A one-dimensional cluster A₄B₂ with contact forces

The real line holds four bosons A of mass 5 and two bosons B of mass 1. H = Σpᵢ²/2mᵢ + Σgᵢⱼδ(xᵢ − xⱼ) over 15 pairs (ħ = 1), where g(AA) = −3, g(AB) = −3 and g(BB) = −4. Is A₄B₂ stable, and where is the bottom E of its spectrum?

Decimal bounds, including those on the margin of stability, are rounded outwards (lower ones down, upper ones up). Percentages come from the printed bounds.

A pair of reduced mass μ has the cusp exp(−κ|x|), with κ = −μg: κ(AA) = 3 × 5/2 = 15/2, κ(AB) = 3 × 5/6 = 5/2 and κ(BB) = 4 × 1/2 = 2. So A₂ is bound at −½ × 15/2 × 3 = −45/4, AB is bound at −½ × 5/2 × 3 = −15/4 and B₂ is bound at −½ × 2 × 4 = −4.

Hall–Post: the internal kinetic energy is the sum of the pairs' relative ones with weights (mᵢ + mⱼ)/22, and each weight divides that pair's energy. That gives E ≥ −6 × (45/4)/(5/11) − 8 × (15/4)/(3/11) − 4/(1/11) = −605/2 = −302.5000.

Barta: E is at least the least Hψ/ψ of any positive ψ. The product ψ of the 15 cusps cancels every δ, and decays in each gap at the rate a = Σκ of the pairs spanning it. With vᵢ = −∂ᵢ ln ψ/mᵢ, the nine orderings up to reflection have
ordering | a | v | Hψ/ψ = −Σ½mv² | probability
AAAABB | 55/2, 40, 75/2, 20, 12 | −11/2, −5/2, 1/2, 7/2, 8, 12 | −453/2 | 0.2444
AAABAB | 55/2, 40, 75/2, 69/2, 12 | −11/2, −5/2, 1/2, 3, 9/2, 12 | −219 | 0.1417
AAABBA | 55/2, 40, 75/2, 69/2, 55/2 | −11/2, −5/2, 1/2, 3, 7, 11/2 | −393/2 | 0.0618
AABAAB | 55/2, 40, 42, 69/2, 12 | −11/2, −5/2, −2, 3/2, 9/2, 12 | −443/2 | 0.1265
AABABA | 55/2, 40, 42, 69/2, 55/2 | −11/2, −5/2, −2, 3/2, 7, 11/2 | −199 | 0.0552
AABBAA | 55/2, 40, 42, 40, 55/2 | −11/2, −5/2, −2, 2, 5/2, 11/2 | −373/2 | 0.0238
ABAAAB | 55/2, 69/2, 42, 69/2, 12 | −11/2, −7, −3/2, 3/2, 9/2, 12 | −234 | 0.1466
ABAABA | 55/2, 69/2, 42, 69/2, 55/2 | −11/2, −7, −3/2, 3/2, 7, 11/2 | −423/2 | 0.0320
BAAAAB | 12, 69/2, 42, 69/2, 12 | −12, −9/2, −3/2, 3/2, 9/2, 12 | −513/2 | 0.1680
The least value, in BAAAAB, proves E ≥ −513/2 = −256.5000. The probabilities go as 1/Πa, halved for AABBAA, ABAABA and BAAAAB with no separate mirror image, and averaging with their unrounded values gives E ≤ −226.1416.

The v need not be a gradient. Squaring ∂ᵢ + mᵢvᵢ proves E ≥ −max Σ½mv² whenever the separation speeds of two neighbours, before and after their exchange, add up to at least −2g: 6 for AA, 6 for AB and 8 for BB. The optimum rounds to this, with v reversed and negated in mirror images.
ordering | v | Σ½mv²
AAAABB | −5.5, −2.5, 0.5, 3.5, 8.03, 12.03 | 227.1009
AAABAB | −5.61, −2.61, 0.39, 3.38, 4.85, 11.53 | 227.07965
AAABBA | −5.74, −2.74, 0.26, 2.93, 6.93, 6.25 | 227.26815
AABAAB | −5.71, −2.71, −1.3, 1.71, 4.71, 11.3 | 227.331
AABABA | −5.83, −2.83, −1.71, 1.62, 6.64, 6.05 | 226.5686
AABBAA | −5.98, −2.98, −2, 2, 2.98, 5.98 | 227.204
ABAAAB | −5.8, −6, −1.41, 1.59, 4.59, 11.05 | 227.112
ABAABA | −5.92, −6.38, −1.5, 1.5, 6.38, 5.92 | 227.1864
BAAAAB | −10.7, −4.5, −1.5, 1.5, 4.5, 10.7 | 226.99
In AAAABB, for instance, AA has 2 × 3 = 6, AB has 4.53 + 1.47 = 6 with AAABAB and BB has 2 × 4 = 8. Hence E ≥ −227.331.

For an upper bound, let the rate in a gap depend freely on the two groups that it separates: a = 28.3 for A–A₃B₂, 11.3 for B–A₄B, 40.9 for A₂–A₂B₂, 34.6 for AB–A₃B, 19.5 for B₂–A₄, 38 for A₃–AB₂ and 42.4 for A₂B–A₂B.
ordering | probability | v | Σ½mv² | contacts Σga
AAAABB | 0.2472 | −5.66, −2.52, 0.58, 3.7, 8.2, 11.3 | 228.5 | −84.9 − 122.7 − 114 − 58.5 − 45.2 = −425.3
AAABAB | 0.1393 | −5.66, −2.52, 0.58, 3.4, 4.66, 11.3 | 220.7 | −84.9 − 122.7 − 114 − 103.8 − 33.9 = −459.3
AAABBA | 0.0556 | −5.66, −2.52, 0.58, 3.4, 6.3, 5.66 | 202.5 | −84.9 − 122.7 − 114 − 138.4 − 84.9 = −544.9
AABAAB | 0.1249 | −5.66, −2.52, −1.5, 1.56, 4.66, 11.3 | 221.3 | −84.9 − 122.7 − 127.2 − 103.8 − 33.9 = −472.5
AABABA | 0.0499 | −5.66, −2.52, −1.5, 1.56, 6.3, 5.66 | 203.1 | −84.9 − 122.7 − 127.2 − 103.8 − 84.9 = −523.5
AABBAA | 0.0211 | −5.66, −2.52, −1.5, 1.5, 2.52, 5.66 | 194.2 | −84.9 − 122.7 − 169.6 − 122.7 − 84.9 = −584.8
ABAAAB | 0.1476 | −5.66, −6.3, −1.56, 1.56, 4.66, 11.3 | 230.2 | −84.9 − 103.8 − 127.2 − 103.8 − 33.9 = −453.6
ABAABA | 0.0295 | −5.66, −6.3, −1.56, 1.56, 6.3, 5.66 | 212.0 | −84.9 − 103.8 − 127.2 − 103.8 − 84.9 = −504.6
BAAAAB | 0.1849 | −11.3, −4.66, −1.56, 1.56, 4.66, 11.3 | 248.4 | −33.9 − 103.8 − 127.2 − 103.8 − 33.9 = −402.6
The unrounded entries give E ≤ −226.6281, and sums of 3, 8 and 24 such functions, which lack in–out correlation between identical particles, give −226.6991, −226.7455 and −226.7585 (0.57 s).

Against E ≤ −226.7585, relative gaps are 33% for Hall–Post, 13% for Barta and 0.15% for the unrounded v, whose bound is −227.0940 (20 ms). Uncertified, the optimum's multipliers (and the trial state) give probability 0.245 (0.245) to AAAABB, 0.202 (0.190) to BAAAAB and 0.149 (0.149) to ABAAAB, the trial state's three likeliest orderings, while ⟨δ⟩ is 13.88 (13.92) for AA, 7.56 (7.50) for AB and 5.77 (5.68) for BB.

The same bound on the fragments gives thresholds of at least −159.2347 for B + A₄B, −233/2 for B₂ + A₄, at least −116.0472 for A + A₃B₂, at least −75.8799 for AB + A₃B, at least −60.6682 for A₃ + AB₂, at least −60.5644 for A₂ + A₂B₂ and at least −48.1020 for A₂B + A₂B. So A₄B₂ is stable, by at least 67.5238, or about 30% of |E|.